Replacing the long-range repulsion in a 12-dot piece of the triangular lattice by a short-range lower bound

The dots, with one orbital each, lie on a triangular grid:

   1
 2   3   4       5
       6   7   8   9
            10  11
              12

The 19 nearest-neighbour bonds are 1–2–3–4, 6–7–8–9, 10–11–12, 1–3, 3–6, 4–6, 4–7, 5–8, 5–9, 7–10, 8–10, 8–11, 9–11 and 10–12. The Hamiltonian is H = −t Σ hᵢⱼ + U Σ nᵢ↑nᵢ↓ + Σ Vᵢⱼnᵢnⱼ, where hᵢⱼ = Σσ (c†ᵢσ cⱼσ + h.c.) hops along a bond. Here t = 1 and U = 8, so energies are in units of t. The last sum has each pair of dots once. At r spacings apart, Vᵢⱼ is 4/r rounded to 0.01.

E₀ is the lowest energy of this finite extended Hubbard model with three electrons. How much of the repulsion can a short-range model keep, while staying below it as an operator?

Bounds are rounded outwards (lower ones down, upper ones up), and the uniform repulsion W is rounded down. Errors come from the printed numbers.

Up to one-body terms the repulsion is ½Σᵢⱼ Vᵢⱼnᵢnⱼ, with Vᵢᵢ = U. Some of its rows are:
dot 1: 8.00, 4.00, 4.00, 2.31, 1.11, 2.00, 1.51, 1.15, 0.92, 1.11, 0.92, 0.87
dot 2: 4.00, 8.00, 4.00, 2.00, 1.00, 2.31, 1.51, 1.11, 0.87, 1.15, 0.92, 0.92
dot 3: 4.00, 4.00, 8.00, 4.00, 1.33, 4.00, 2.31, 1.51, 1.11, 1.51, 1.15, 1.11
dot 4: 2.31, 2.00, 4.00, 8.00, 2.00, 4.00, 4.00, 2.31, 1.51, 2.00, 1.51, 1.33
dot 5: 1.11, 1.00, 1.33, 2.00, 8.00, 1.51, 2.31, 4.00, 4.00, 2.00, 2.31, 1.51
dot 6: 2.00, 2.31, 4.00, 4.00, 1.51, 8.00, 4.00, 2.00, 1.33, 2.31, 1.51, 1.51

Put xᵢ = nᵢ − ρᵢ, with ρ = (0.3, 0.31, 0.3, 0.09, 0.2, 0.1, 0.2, 0.34, 0.3, 0.3, 0.33, 0.23) rounded from the density of H's numerical ground state, so that Σxᵢ = 0; all eigenvalues below are on such neutral vectors. If V − W is positive semidefinite on them, dropping ½x·(V − W)x can only lower the energy. This is Onsager's argument, and it leaves the repulsion W and a one-body potential. The simpler model's ground state, tried in the full H, also gives an upper bound. A uniform on-site W can be as large as V's least eigenvalue, 2.448, whose charge pattern is (0.09, 0.09, −0.40, 0.30, −0.18, 0.29, −0.58, 0.39, 0.07, 0.20, −0.30, 0.03). With W = 2.44, the dropped term's mean in H's numerical ground state is spread over V's eigenvectors as follows.

eigenvalue v | ⟨x²⟩ along it | ½(v − 2.44)⟨x²⟩
2.448 | 0.2302 | 0.001
2.821 | 0.2727 | 0.052
3.035 | 0.2996 | 0.089
3.460 | 0.2748 | 0.140
3.697 | 0.2091 | 0.131
4.275 | 0.2112 | 0.194
4.518 | 0.2296 | 0.239
5.350 | 0.2201 | 0.320
8.546 | 0.1526 | 0.466
9.053 | 0.1223 | 0.404
15.531 | 0.0382 | 0.250

A small semidefinite program then chooses, for each of three ranges, a W that is positive semidefinite on neutral vectors and makes that mean nearly least, and V − W ⪰ 0 is checked exactly after rounding. The longest-ranged W is not shown. The table has each entry where some W isn't 0.

dot or pair | V | W on-site | W up to one bond
1 | 8.00 | 3.84 | 5.85
2 | 8.00 | 3.92 | 5.80
3 | 8.00 | 2.53 | 4.69
4 | 8.00 | 2.57 | 4.24
5 | 8.00 | 2.50 | 5.34
6 | 8.00 | 2.81 | 4.35
7 | 8.00 | 1.99 | 4.71
8 | 8.00 | 2.61 | 4.96
9 | 8.00 | 3.74 | 6.07
10 | 8.00 | 2.78 | 4.78
11 | 8.00 | 2.06 | 5.40
12 | 8.00 | 3.59 | 5.70
1–2 | 4.00 | 0 | 1.98
1–3 | 4.00 | 0 | 1.51
2–3 | 4.00 | 0 | 1.47
3–4 | 4.00 | 0 | 1.10
3–6 | 4.00 | 0 | 1.06
4–6 | 4.00 | 0 | 1.31
4–7 | 4.00 | 0 | 1.14
5–8 | 4.00 | 0 | 1.51
5–9 | 4.00 | 0 | 2.17
6–7 | 4.00 | 0 | 1.20
7–8 | 4.00 | 0 | 1.16
7–10 | 4.00 | 0 | 1.22
8–9 | 4.00 | 0 | 1.69
8–10 | 4.00 | 0 | 1.13
8–11 | 4.00 | 0 | 1.38
9–11 | 4.00 | 0 | 1.83
10–11 | 4.00 | 0 | 1.45
10–12 | 4.00 | 0 | 1.41
11–12 | 4.00 | 0 | 1.82

Each interacting model's energy is certified by Cholesky factorization in every spin sector, in about 0.05 s. The best determinant found gives −2.855, which is 0.407 above the last row's upper bound. Errors are measured from that bound, as shares of this correlation energy.

W | largest eigenvalue of V − W | dropped term's mean in H's state | Σ⟨nᵢ↑nᵢ↓⟩ in the simpler model | E₀ ≥ | E₀ ≤ | lower bound's error
none (Hartree) | 15.53 | 5.044 | 0.21 | −9.427 | −1.032 | 1515%
uniform on-site | 13.09 | 2.286 | 0.10 | −6.146 | −2.154 | 709%
on-site | 12.50 | 1.719 | 0.10 | −5.562 | −2.230 | 565%
up to one bond | 6.07 | 0.458 | 0.05 | −3.811 | −3.106 | 135%
up to two bonds | 0.86 | 0.112 | 0.05 | −3.377 | −3.259 | 28%
all of V | 0.00 | 0.000 | 0.05 | −3.263 | −3.262 | –

A lower bound loses the dropped mean plus whatever the simpler model gains by relaxing: in the row “on-site”, 1.719 + 0.581 = 2.300. Cutting V off in the fluctuations x, while keeping the one-body potential, isn't safe. Taking U alone or U and the bonds' Vᵢⱼ as W leaves least eigenvalues of −5.55 and −6.08 in V − W, and gives energies of about 0.517 and −2.891, both above E₀.